Josephson array at offset charge 1/5 on the honeycomb lattice: moment bootstrap

On the infinite honeycomb lattice, each site has a phase θ and an integer charge n = −i∂/∂θ. A site has 3 neighbours. With ν = n − 1/5 and θ_ij = θ_i − θ_j,
H = ½ Σ ν_i² − (1/8) Σ_⟨ij⟩ cos θ_ij.
Bound the ground-state energy per site, e.

Bounds and proved ranges are rounded outwards (lower ends down, upper ends up). Gaps come from the rounded bounds.

A first lower bound is an uncertainty relation. Let C + iS = (1/8) Σ_j exp i(θ − θ_j) around a site, so that C² + S² ≤ 9/64. For A = ν − i(0.8)S, A†A ≥ 0 reads ν² ≥ 0.8C − 0.64S². A site's energy is at least ½ν² − ½C ≥ 0.32C² − 0.1C − 0.045, so e ≥ −0.053. Using instead ν² ≥ 0.04 and C ≤ 3/8 gives −0.1675.

Trial states give the upper bounds 0.02 from mean-field theory, which has n = 0; 0.01417 from a product of clusters of 4 sites. A pair gas starts from n = 0 everywhere, with energy 0.02. Exciting a bond to the normalized first-order correction to its two sites costs Δ = 1, with matrix element τ = 0.08839. Let ψ be the square root of a distribution that excites disjoint bonds with weight y² each, y = 0.085. As ψ ≥ 0 and no off-diagonal element of H is positive, other hops can be dropped, and a bond that is excited with probability w adds at most w(Δ − 2τ/y). The monomer–dimer recursion gives w ≥ 0.006974. With 3/2 bonds per site that adds at most −0.01129, so e ≤ 0.00871.

The bootstrap works with the moments of a large periodic lattice's ground state, which stays a ground state when averaged over the space group, complex conjugation and the global phase. Let 1 be a neighbour of site 0, with a prime for another such neighbour, and average over the choices. Products are Weyl-ordered. Then
e = ½⟨ν²⟩ − (3/16)⟨cos(θ₀ − θ₁)⟩.
Minimizing this under constraints that the ground state obeys gives a lower bound. For any operators O, the matrix ⟨O†O′⟩ is positive (positivity), and ⟨[H, O]⟩ = 0 (stationarity). As no O can lower the energy, the matrix G(O, O′) = ½⟨O†[H, O′] + O′†[H, O]⟩ is positive too (stability). For example,
⟨[H, ν₀ exp i(θ₀ − θ₁)]⟩ = −1/16 − (1/8)⟨cos(θ₁ − θ₁′)⟩ − ⟨ν₀ν₁ cos(θ₀ − θ₁)⟩ + ⟨ν₀² cos(θ₀ − θ₁)⟩ + (1/16)⟨cos(2θ₀ − 2θ₁)⟩ + (1/8)⟨cos(2θ₀ − θ₁ − θ₁′)⟩ = 0
G(exp(iθ), exp(iθ)) = 1/2 + ⟨ν⟩
G(exp(−iθ), exp(−iθ)) = 1/2 − ⟨ν⟩
G(exp i(θ₀ − θ₁), exp i(θ₀ − θ₁)) = 1

The first rung is positivity for the operators 1, ν₀, and ν_j and exp ±iθ_0j for the 3 neighbours j of site 0. Later rungs add stationarity and stability, which grow with the moments in use, and these groups of operators (not counting any that the first rung has):
phases (19 operators): exp iθ within three steps
far (51 operators): ν and exp iθ_ij on bonds with an end within two steps
two-step (18 operators): exp iθ_ik for two-step paths ijk that contain site 0
doubles (36 operators): exp 2iθ_ij on bonds with an end within one step, and exp ±i(θ_ji + θ_jk) for paths ijk that contain site 0
kicks (112 operators): exp iθ_i times 1, ν_i, ν_j or exp iθ_ij, and adjoints, on the same bonds
currents (36 operators): ν_i exp ±iθ_ij there
integers: ⟨O†N(N − 1)O′⟩ is positive for phase factors O, as N = n₀ or n₀ + n_j is a whole number
Each dual certificate is checked in interval arithmetic. Its residual is controlled by a priori bounds from ⟨ν²⟩ ≤ 0.42, which holds because e is at most the energy of n = 0.

Each row keeps the earlier constraints. Where there was a choice, the first column shows the gap that each candidate would leave, and the best was taken. Gaps to 0.00871 are relative to the best trial state's gain over the state n = 0, which is 0.02 − 0.00871 = 0.01129.
gap if added | added | moments | largest matrix | e ≥ | gap | seconds (other candidates excluded)
– | first rung | 10 | 11 | −0.03964 | 428% | 0.02
phases 428%, far 388%, two-step 339%, doubles 293%, kicks 213%, currents 234%, integers 295%, stationarity 428%, stability 428% | kicks | 134 | 56 | −0.01529 | 213% | 0.1
phases 213%, far 212%, two-step 213%, doubles 213%, currents 212%, integers 48%, stationarity 208%, stability 213% | integers | 196 | 56 | 0.00324 | 48% | 0.2
phases 48%, far 48%, two-step 42%, doubles 48%, currents 45%, stationarity 42%, stability 48% | stationarity | 196 | 56 | 0.00401 | 42% | 0.2
phases 41%, far 41%, two-step 32%, doubles 42%, currents 37%, stability 42% | two-step | 360 | 56 | 0.00508 | 32% | 0.4
phases 32%, far 32%, doubles 32%, currents 27%, stability 32% | currents | 417 | 65 | 0.00563 | 27% | 0.6
phases 27%, far 24%, doubles 18%, stability 27% | doubles | 534 | 101 | 0.00663 | 18% | 0.7
phases 18%, far 17%, stability 18% | far | 909 | 152 | 0.00681 | 17% | 2
phases 17%, stability 17% | phases | 933 | 152 | 0.00681 | 17% | 2
– | stability | 1267 | 152 | 0.00681 | 17% | 5
The last rung has 50 stationarity equations. Its gap is 190% without integers, 30% without currents, 26% without two-step, 24% without doubles, 24% without stationarity, 21% without kicks, 18% without far and still 17% without phases or without stability.

Some optimal moments of the first and last rungs follow. They are uncertified, and quantities at an optimum use their unrounded values. Extremizing a moment on the last rung, with the energy held below the best trial state's, proves a range for it. A dash marks a first-rung moment that isn't in e, or a range that wasn't calculated.
moment | first rung | last rung | proved range
⟨ν⟩ | – | −0.193 | −0.208 to −0.157
⟨ν²⟩ | 0.060 | 0.076 | 0.059 to 0.105
⟨cos(θ₀ − θ₁)⟩ | 0.37 | 0.17 | 0.11 to 0.24
⟨ν₀ν₁⟩ | – | 0.026 | –
⟨cos(2θ₀ − 2θ₁)⟩ | – | 0.002 | –
The bounds leave open whether the mean charge ⟨n⟩ = ⟨ν⟩ + 1/5 is exactly 0. In all, 0.00681 ≤ e ≤ 0.00871. Fitted to the last rung's moments, the operator A ≈ ν₀ + 0.19 − 0.14i Σ_j sin θ_0j + 0.012i Σ_j sin 2θ_0j has ⟨A†A⟩ = 0.0029 before rounding, against 0.076 for its first term alone, so its square is a nearly tight constraint.

With kicks, integers, stationarity, two-step and currents added, at other Josephson couplings:
factor | e ≥ | trial state's e | ⟨ν⟩
1/4 | 0.019258 | 0.019270 | −0.20006 to −0.19993
1/2 | 0.01691 | 0.01710 | −0.2010 to −0.1984
2 | −0.059 | −0.026 | −0.30 to 0.19
4 | −0.264 | −0.217 | −0.32 to 0.29